Ising network of six spins with a mode that stretches one bond and shortens another

With Pauli matrices X, Y, Z, and no cut-off on the quanta, whose energy is the unit,
H = h + a†a + gV(a + a†), g = 1,
h = 0.25(X₁ + X₂ + X₃ + X₄ + X₅ + X₆) + 0.25(Z₁Z₂ + Z₁Z₅ + Z₂Z₃ + Z₂Z₅ + Z₂Z₆ + Z₃Z₄ + Z₃Z₆ + Z₄Z₅ + Z₄Z₆ + Z₅Z₆),
V = −Z₄Z₅ + Z₅Z₆.
Enclose the lowest energy E.

Bounds are rounded outwards (lower ones down, upper ones up). Gaps come from the printed numbers.

h has the lowest level −1.911. With |A|² = A†A, dropping |a + gV|² leaves h − V² ≥ −5.611, where
V² = 2 − 2Z₄Z₆.
The bound ignores the commutators
C = [h, V] = 0.5i(Y₄Z₅ + Z₄Y₅ − Y₅Z₆ − Z₅Y₆),
D = [V, C] = −X₄ − X₆ − 2X₅ + 2Z₄X₅Z₆,
C†C = 1 + 0.5(X₄X₅ − Y₄Y₆ − Z₄Z₆ + X₅X₆).

Eigenstates have ⟨[H, Va]⟩ = ⟨(C − V)a − gV²⟩ = 0. Adding cg times this and its adjoint turns the square into |a + g(1 − c)V − gcC|², and leaves h − g²[(1 + c²)V² − c(1 − c)D + c²C†C]. Its lowest level, a lower bound on E for any c, is at least −5.540 at c = 0.02, −5.509 at 0.03, −5.463 at 0.05, −5.522 at 0.1 and −5.710 at 0.15 (near the best of eleven values tried, 30 ms in all). For c = 0.05 the operator is
h − 1.0025V² + 0.0475D − 0.0025C†C = −2.0075 + 0.25(X₁ + X₂ + X₃) + 0.2025(X₄ + X₆) + 0.155X₅ + 0.25(Z₁Z₂ + Z₁Z₅ + Z₂Z₃ + Z₂Z₅ + Z₂Z₆ + Z₃Z₄ + Z₃Z₆ + Z₄Z₅ + Z₅Z₆) − 0.00125(X₄X₅ − Y₄Y₆ + X₅X₆) + 2.25625Z₄Z₆ + 0.095Z₄X₅Z₆.

The adiabatic bound works with the coordinate q = (a + a†)/2 instead. The zero-point energy of an oscillator of frequency κ gives a†a ≥ (1 − κ²)q² − (1 − κ)/2, and what is left can be minimized at each q. The lowest level of h + 2qV is concave in q, so it lies above its chords, and its slope is at most 4 in size. At q = −2.4, −2, …, 2.4 it is at least −11.024, −9.427, −7.832, −6.239, −4.653, −3.092, −1.912, −2.946, −4.503, −6.088, −7.681, −9.276, −10.873. With κ = 0.05 the worst piece is −1.452 + 3.9875q + 0.9975q² − 0.475, at q ≈ −1.999, so E ≥ −5.913. A finer and wider grid gives −5.912 at κ = 0.05, and a coherent state at q = −2 gives E ≤ −5.426.

Ritz gives −3.065 with 1 quantum, −3.894 with 2, −4.807 with 4, −5.367 with 8 and −5.428053 with 16. From below, E ≥ x if every 64×64 pivot Fₙ = h + n − x − (n + 1)g²VFₙ₊₁⁻¹V is positive, where a completed square shows Fₙ ≥ n/2 for large n. With that and Ritz at 36 quanta, E is in [−5.4280645, −5.4280644] (0.2 s). Relative to the shift from h's level (≈ 3.52) the gaps are 5.2% (square), 0.99% (commutator) and 14% (adiabatic).

uncertified means | h | V² | D | C†C
lowest level at c = 0 | −1.65 | 3.96 | 3.86 | 1.37
at c = 0.05 | −1.59 | 3.98 | 2.43 | 1.40
Ritz state, with ⟨a†a⟩ ≈ 4.0 | −1.45 | 3.99 | 0.26 | 1.52

As g varies, with the lower bounds on the left:
g | square | commutator (c) | adiabatic (κ) | E | coherent state
0.25 | −2.071 | −2.041 (0.25) | −2.172 (0.6) | [−2.006, −2.005] | −1.922
0.5 | −2.697 | −2.590 (0.2) | −2.915 (0.25) | [−2.508, −2.507] | −2.476
0.75 | −3.888 | −3.739 (0.1) | −4.163 (0.1) | [−3.695, −3.694] | −3.690
1 | −5.611 | −5.463 (0.05) | −5.912 (0.05) | [−5.429, −5.428] | −5.426
1.5 | −10.589 | −10.428 (0.03) | −10.915 (0.05) | [−10.418, −10.417] | −10.416
2 | −17.581 | −17.440 (0.02) | −17.914 (0) | [−17.414, −17.413] | −17.413